Do 4pσ and 4fσ cross in SiF²²⁺?

An electron in ℝ³ has H = −½Δ − 14/r_A − 9/r_B in atomic units, with A and B fixed R apart. In ξ = (r_A+r_B)/R and η = (r_B−r_A)/R, the level 4pσ has axial angular momentum m = 0, 2 nodes in ξ and one node in η, and 4fσ has m = 0, no node in ξ and 3 nodes in η (the names are those of the united atom). Are their energies E(R) ever equal?

Bounds are rounded outwards (lower ones down, upper ones up). The column "apart by at least" and the percentage come from the printed bounds.

4pσ starts from charge 23's 4p as −529/32 − 138.9R². 3sσ and 4pσ never cross, so at large R they end at −98/9 (n = 3 on A) and −49/8 (n = 4 on A), 4pσ with parabolic numbers n₁ = 2, n₂ = 1. There it is about −49/8 − 9/R + 27/(7R²).
4fσ starts from charge 23's 4f as −529/32 − (529/80)R². 1sσ, 2pσ, 3dσ and 4fσ never cross, so at large R they end at −98 (n = 1 on A), −81/2 (n = 1 on B), −49/2 (n = 2 on A) and −98/9 (n = 3 on A), 4fσ with parabolic numbers n₁ = 0, n₂ = 2. There it is about −98/9 − 9/R − 81/(14R²).
These series put 4pσ lower at small R and 4fσ lower at large R.

With E = −2p²/R², 2r_Ar_B(H−E) is the sum of X = −∂(ξ²−1)∂ + p²(ξ²−1) − 23Rξ on ξ > 1 and Y = −∂(1−η²)∂ + p²(1−η²) − 5Rη on |η| < 1. 4pσ pairs X's third eigenvalue α with Y's second β, and 4fσ the lowest with the fourth. As α + β grows with p and vanishes at the level, a level is above a trial energy exactly when its α + β > 0 there. On Laguerre and Legendre series, X and Y are diagonal plus a sum of squares. Dropping the squares beyond a cut gives exact floors under α and β, and zeroing the coefficients beyond it gives ceilings.
At R = 0.25 and p = 0.735, 4pσ has α ≤ −2.5 and β ≤ 2.4, so α + β ≤ −0.1; 4fσ has α ≥ −12.05 and β ≥ 12.28, so α + β ≥ 0.23. So 4pσ < −2(0.735/0.25)² < 4fσ.
At R = 0.4 and p = 1.17, 4pσ has α ≥ −2.5 and β ≥ 2.9, so α + β ≥ 0.4; 4fσ has α ≤ −13.2 and β ≤ 12.8, so α + β ≤ −0.4. So 4fσ < −2(1.17/0.4)² < 4pσ.
Hence they cross between 0.25 and 0.4. At 0.4, cuts at N Laguerre and L Legendre terms give:
N | L | 4fσ | 4pσ | apart by at least | time
4 | 5 | [−18.61, −17.83] | [−16.46, −16.45] | 1.37 | 9 ms

Bisecting [0.25, 0.4], with cuts that enclose each level to 1/30 of their difference before rounding:
R | 4pσ | 4fσ | lower | N, L (each the larger of the two levels')
0.3 | [−17.276, −17.273] | [−17.199, −17.198] | 4pσ | 4, 7
0.35 | [−16.88, −16.86] | [−17.50, −17.48] | 4fσ | 4, 6
0.32 | [−17.12, −17.11] | [−17.31, −17.30] | 4fσ | 4, 6
0.31 | [−17.197, −17.194] | [−17.251, −17.250] | 4fσ | 4, 7
0.305 | [−17.236, −17.235] | [−17.225, −17.224] | 4pσ | 5, 7
0.308 | [−17.213, −17.211] | [−17.240, −17.239] | 4fσ | 5, 7
0.306 | [−17.2278, −17.2277] | [−17.2294, −17.2293] | 4fσ | 6, 8
A crossing lies in [0.305, 0.306], a range of 0.33%. The product RE falls as R grows, by the virial theorem, so the energy there is between 0.306×(−17.228)/0.305 ≥ −17.29 and 0.305×(−17.235)/0.306 ≤ −17.17, using long cuts for 4pσ's floor at 0.306 and its ceiling at 0.305.

There, uncertified, 4pσ has kinetic energy 14.8, ⟨ξ⟩ = 2.92 and ⟨η⟩ = −0.26 in its eigenfunctions of X and Y, and 4fσ has 18.8, 3.76 and −0.03, so the slopes differ by 4.0/0.305 ≈ 13. Both have m = 0, yet the non-crossing rule fails, because α is a further conserved quantity: about −2.57 for 4pσ and −12.4 for 4fσ.

Since RE falls, on a stretch [x, y] the difference 4pσ − 4fσ is at least (y × 4pσ's floor at y − x × 4fσ's ceiling at x)/y:
on [0.61, 0.8], (0.61×20.5 − 0.8×13.7)/0.8 ≥ 1.93;
on [0.519, 0.61], (0.519×19.1 − 0.61×14.9)/0.61 ≥ 1.35;
on [0.462, 0.519], (0.462×18.4 − 0.519×15.6)/0.519 ≥ 0.779;
on [0.423, 0.462], (0.423×18 − 0.462×16)/0.462 ≥ 0.480;
on [0.4, 0.423], (0.4×17.8 − 0.423×16.3)/0.423 ≥ 0.532.
That excludes a crossing from 0.4 to 0.8.